Building a superpotential for a sum of inverse powers, one function at a time

In the continuum in three dimensions, H = −∇² + V(r) (ħ = 1, mass ½), with V(r) = −1/√r − 2/r. Bound the lowest level E with ℓ = 0 and with ℓ = 1 by factorizing H. Errors are relative to the binding energy.

Bounds are rounded outwards (lower ones down, upper ones up). Errors come from the printed numbers, unless stated otherwise.

For ℓ = 0 and any φ(r), let A = d/dr − 1/r + φ. On reduced radial functions H = A†A + L, where L = V + φ′ + 2φ/r − φ², so E ≥ inf L (Barta), as A†A ≥ 0. If the solution of Au = 0 has a finite norm and energy, it gives the upper bound ⟨L⟩. Maximizing inf L is a convex problem. Of 28 candidate terms, each step adds the one that does best and can be rounded and proved in interval arithmetic, with near ties going to the shorter formula. A few of the others, picked by rank, are compared with it, using unrounded and uncertified optima. The tables give each step's bounds, L at a few radii, and the time to round and prove the lower bound. Errors are measured from the middle of the node count's interval.

1. Alone, a constant leaves an error of 3.3%. Using 1/(5 + r) instead would make it 4.3 times as large, and using e^(−0.2r) instead would make it 4.7 times as large. With φ = 1.23, L = 0.46/r − 1/√r − 1.5129 ≥ −2.057, tightest at r ≈ 0.85. Here u = r exp(−1.23r).
2. Adding 1/(1 + r) removes 93% of the error. That gain would be 95% as large with e^(−r), 70% with r e^(−0.25r²) and under 1% with 1/r. With φ = 1.32 − 0.2117/(1 + r), L = 0.64/r − 1/√r − 1.7424 − 0.4234/(r(1 + r)) + 0.558888/(1 + r) + 0.16688311/(1 + r)² ≥ −1.9954, tightest at r ≈ 0.40 and 1.8. Here u = r (1 + r)^(0.2117) exp(−1.32r).
3. Adding r/√(0.04 + r²) removes 72% of the error. That gain would be 70% as large with e^(−5r), 12% with r e^(−0.5r) and under 1% with 1/r. With φ = 1.27 − 0.2066/(1 + r) + 0.0457r/√(0.04 + r²), L = 0.54/r − 1/√r − 1.6129 + 0.1371/√(0.04 + r²) − 0.116078r/√(0.04 + r²) − 0.4132/(r(1 + r)) + 0.524764/(1 + r) − 0.00208849r²/(0.04 + r²) + 0.01888324r/((1 + r)√(0.04 + r²)) + 0.16391644/(1 + r)² − 0.0457r²/(0.04 + r²)^(3/2) ≥ −1.9922, tightest at r ≈ 0.41 and 1.5.
4. Adding r/(4 + r²) removes 68% of the error. That gain would be 88% as large with r e^(−0.25r²). With φ = 1.2914 − 0.2279/(1 + r) + 0.0436r/√(0.04 + r²) − 0.04257r/(4 + r²), φ′ = 0.2279/(1 + r)² + 0.218/(1 + 25r²)^(3/2) + 0.04257(2 + r)(r − 2)/(4 + r²)² and L ≥ −1.99136, tightest at r ≈ 0.10, 0.53 and 2.3.

A validated node count gives −1.99097032 < E < −1.99097030.
step | lower | error | upper | error | L(0.1) | L(0.55) | L(1.1) | L(1.9) | L(4) | time
1 | −2.057 | 3.3% | −1.9895 | 0.074% | −0.075 | −2.025 | −2.048 | −1.996 | −1.898 | 6 ms
2 | −1.9954 | 0.22% | −1.990951 | 0.00097% | −1.708 | −1.9938 | −1.9934 | −1.9953 | −1.9851 | 20 ms
3 | −1.9922 | 0.062% | −1.9909684 | 0.000096% | −1.9914 | −1.9916 | −1.9916 | −1.9916 | −1.9784 | 60 ms
4 | −1.99136 | 0.020% | −1.99097004 | 0.000014% | −1.99125 | −1.99132 | −1.99132 | −1.99133 | −1.98973 | 0.1 s

Refitting without one term multiplies the final unrounded error by 130 (a constant), 23 (1/(1 + r)), 9.7 (r/√(0.04 + r²)) and 3.1 (r/(4 + r²)). At step 4 the dual optimum (uncertified), the lowest-energy distribution that these terms can't rule out, puts probabilities 0.0107, 0.3893, 0.3312 and 0.2688 at r ≈ 0.103, 0.531, 1.27 and 2.30. Its ⟨r⟩ ≈ 1.25 and ⟨V⟩ ≈ −3.47 compare with the true 1.22 and −3.46.

For ℓ = 1, L = V + φ′ + 4φ/r − φ².

1. Alone, a constant leaves an error of 2.4%. Using 1/(10 + r) instead would make it 4.2 times as large, and using 1/r^(1/4) instead would make it 4.9 times as large. With φ = 0.7, L = 0.8/r − 1/√r − 0.49 ≥ −0.803, tightest at r ≈ 2.6. Here u = r² exp(−0.7r).
2. Adding 1/(2 + r) removes 95% of the error. That gain would be 94% as large with r/√(25 + r²). With φ = 0.78 − 0.397/(2 + r), L = 1.12/r − 1/√r − 0.6084 − 1.588/(r(2 + r)) + 0.61932/(2 + r) + 0.239391/(2 + r)² ≥ −0.78491, tightest at r ≈ 3.4. Here u = r² (2 + r)^(0.397) exp(−0.78r).
3. Adding e^(−0.5r) removes 75% of the error. That gain would be 98% as large with r e^(−0.04r²). With φ = 0.812 − 0.647/(2 + r) + 0.0837e^(−0.5r), L = 1.248/r − 1/√r − 0.659344 − 2.588/(r(2 + r)) + 1.050728/(2 + r) + 0.3348e^(−0.5r)/r − 0.1777788e^(−0.5r) + 0.228391/(2 + r)² + 0.1083078e^(−0.5r)/(2 + r) − 0.00700569e^(−r) ≥ −0.78424, tightest at r ≈ 3.1.

A validated node count gives −0.784013180 < E < −0.784013178.
step | lower | error | upper | error | L(0.8) | L(2) | L(3.3) | L(5) | L(9) | time
1 | −0.803 | 2.4% | −0.78345 | 0.072% | −0.608 | −0.797 | −0.798 | −0.777 | −0.734 | 8 ms
2 | −0.78491 | 0.11% | −0.7840072 | 0.00076% | −0.78364 | −0.78421 | −0.78491 | −0.78363 | −0.77505 | 20 ms
3 | −0.78424 | 0.029% | −0.784013104 | 9.6×10⁻⁶% | −0.78420 | −0.78380 | −0.78422 | −0.78401 | −0.78420 | 50 ms

At step 3 the dual optimum (uncertified), the lowest-energy distribution that these terms can't rule out, puts probabilities 0.053, 0.881 and 0.066 at r ≈ 0.787, 3.18 and 8.53. Its ⟨r⟩ ≈ 3.41 and ⟨V⟩ ≈ −1.28 compare with the true 3.51 and −1.28.

These factorizations alone put the excitation energy between 1.20673 and 1.20735.